The spinless Salpeter equation for two quarks of mass 0.25 GeV in a Coulomb-plus-square-root potential

In the continuum in three dimensions (ħ = c = 1, r in GeV⁻¹), H = 2√(p² + 0.0625) + V(r), with V = −0.35/r + 0.7√r. Bound the lowest level E for ℓ = 0, 1 and 3. Gaps are relative to the kinetic energy, without the rest mass.

Bounds are rounded outwards (lower ones down, upper ones up). Gaps and other percentages come from the printed numbers.

Two local substitutes for the root give lower bounds. One is Herbst's inequality, which in the sector ℓ is |p| ≥ C/r with C = 2Γ(ℓ/2 + 1)²/Γ(ℓ/2 + ½)². It's applied after √(p² + 0.0625) ≥ s|p| + 0.25√(1 − s²) for any s in [0, 1]. The other uses that the square root is operator monotone: for any φ(r), 0.0625 + p² ≥ M = 0.0625 + φ′ + (2ℓ + 2)φ/r − φ², so H ≥ V + 2√M if M ≥ 0. From above, the root lies below each tangent (0.0625 + p² + μ²)/(2μ), which gives a Schrödinger operator, and Ritz's method can take it exactly in momentum space. All bounds are proved in interval arithmetic. Brackets show the gap to the best bound on the other side.

For ℓ = 0, where the kinetic energy is about 0.529 (uncertified):
- With C = 2/π and s = 0.85, V + 1.7C/r ≥ 1.3429, with its minimum at r ≈ 1.6, and the mass adds about 0.2634, so E ≥ 1.606 (75%).
- φ = 0.5/r gives M = 0.25/r² + 0.0625 and E ≥ 1.445 (105%), tightest at r ≈ 1.3.
- φ = 0.3/r + 0.192r e^(−0.2r) gives M = 0.21/r² + 0.0625 + 0.4608e^(−0.2r) − 0.0384r e^(−0.2r) − 0.036864r²e^(−0.4r) and E ≥ 1.889 (21%), tightest at r ≈ 1.1.
- φ = 0.032/r + 0.14r e^(−0.2r) + 1.93/(10 + r) gives M = 0.030976/r² + 0.0625 + 0.41104e^(−0.2r) − 0.028r e^(−0.2r) + 3.73648/(r(10 + r)) − 0.0196r²e^(−0.4r) − 0.5404r e^(−0.2r)/(10 + r) − 5.6549/(10 + r)² and E ≥ 1.957 (8.3%), tightest at r ≈ 0.88 and 3.7.
- The best φ solves a Klein–Gordon problem: a validated node count shows 0.0625 + p² ≥ max(1.966 − V, 0)²/4, so E ≥ 1.966 (6.6%).
- The nonrelativistic tangent μ = 0.25 adds 0.5 to the level of p²/0.25 + V, at most 1.7140, so E ≤ 2.214 (47%).
- The tangent μ = 0.5 adds 0.625 to the level of p²/0.5 + V, at most 1.4427, so E ≤ 2.068 (19%).
- The radial function e^(−0.51r) has ⟨V⟩ ≈ 0.9732 and ⟨p²⟩ = 0.2601, so Jensen's inequality would put its kinetic term below 1.1360. Its momentum density, ∝ p²/(p² + 0.2601)⁴, gives about 1.0289, so E ≤ 2.003 (7.0%).
- Polynomials of 4, 6 and 8 terms times e^(−r) give E ≤ 2.00223, 2.00096 and 2.00089 (1.4 s).
So 1.966 ≤ E ≤ 2.00089, a gap of 6.6%. The last Ritz step gained 0.20% of that.

For ℓ = 1, where the kinetic energy is about 0.586 (uncertified):
- With C = π/2 and s = 0.87, V + 1.74C/r ≥ 1.9901, with its minimum at r ≈ 3.6, and the mass adds about 0.2465, so E ≥ 2.236 (43%).
- φ = 1.5/r gives M = 2.25/r² + 0.0625 and E ≥ 2.201 (49%), tightest at r ≈ 3.5.
- φ = 0.6/r + 0.104r e^(−0.1r) gives M = 1.44/r² + 0.0625 + 0.3952e^(−0.1r) − 0.0104r e^(−0.1r) − 0.010816r²e^(−0.2r) and E ≥ 2.419 (12%), tightest at r ≈ 3.2.
- φ = 0.3/r + 0.174r e^(−0.1r) − 11.3r/(400 + r²) gives M = 0.81/r² + 0.0625 + 0.7656e^(−0.1r) − 0.0174r e^(−0.1r) − 0.030276r²e^(−0.2r) − 49.72/(400 + r²) + 3.9324r²e^(−0.1r)/(400 + r²) − 105.09r²/(400 + r²)² and E ≥ 2.463 (4.0%), tightest at r ≈ 2.7 and 6.9.
- The best φ gives E ≥ 2.473 (2.3%).
- The nonrelativistic tangent μ = 0.25 adds 0.5 to the level of p²/0.25 + V, at most 2.2235, so E ≤ 2.724 (43%).
- The tangent μ = 0.54 adds about 0.6557 to the level of p²/0.54 + V, at most 1.8760, so E ≤ 2.532 (10%).
- The radial function r e^(−0.52r) has ⟨V⟩ ≈ 1.4060 and ⟨p²⟩ = 0.2704, so Jensen's inequality would put its kinetic term below 1.1540. Its momentum density, ∝ p⁴/(p² + 0.2704)⁶, gives about 1.0839, so E ≤ 2.490 (2.9%).
- Polynomials of 4, 6 and 8 terms times r e^(−0.8r) give E ≤ 2.48658, 2.48651 and 2.48651 (1.8 s).
So 2.473 ≤ E ≤ 2.48651, a gap of 2.3%. The last Ritz step gained under 0.1% of that.

For ℓ = 3, where the kinetic energy is about 0.723 (uncertified):
- With C = 9π/8 and s = 0.91, V + 1.82C/r ≥ 2.7197, with its minimum at r ≈ 6.7, and the mass adds about 0.2073, so E ≥ 2.927 (22%).
- φ = 3.5/r gives M = 12.25/r² + 0.0625 and E ≥ 2.917 (23%), tightest at r ≈ 6.6.
- φ = 0.2/r + 0.14r e^(−0.1r) gives M = 1.36/r² + 0.0625 + 1.204e^(−0.1r) − 0.014r e^(−0.1r) − 0.0196r²e^(−0.2r) and E ≥ 3.069 (2.1%), tightest at r ≈ 8.1.
- φ = 0.36/r + 0.092r e^(−0.1r) + 0.03084r e^(−0.05r) gives M = 2.3904/r² + 0.0625 + 0.2553552e^(−0.05r) − 0.001542r e^(−0.05r) + 0.76176e^(−0.1r) − 0.0092r e^(−0.1r) − 0.0009511056r²e^(−0.1r) − 0.00567456r²e^(−0.15r) − 0.008464r²e^(−0.2r) and E ≥ 3.0774 (0.96%), tightest at r ≈ 4.9 and 9.1.
- The best φ gives E ≥ 3.0793 (0.69%).
- The nonrelativistic tangent μ = 0.25 adds 0.5 to the level of p²/0.25 + V, at most 2.89740, so E ≤ 3.3974 (44%).
- The tangent μ = 0.61 adds about 0.71246 to the level of p²/0.61 + V, at most 2.40409, so E ≤ 3.1166 (5.2%).
- The radial function r³ e^(−0.59r) has ⟨V⟩ ≈ 1.85493 and ⟨p²⟩ = 0.3481, so Jensen's inequality would put its kinetic term below 1.28157. Its momentum density, ∝ p⁸/(p² + 0.3481)¹⁰, gives about 1.23265, so E ≤ 3.0876 (1.1%).
- Polynomials of 4, 6 and 8 terms times r³ e^(−0.8r) give E ≤ 3.084343, 3.084321 and 3.084321 (2.2 s).
So 3.0793 ≤ E ≤ 3.084321, a gap of 0.69%. The last Ritz step gained under 0.1% of that.

The step from ℓ = 0 to ℓ = 1 is therefore between 0.472 and 0.521 GeV.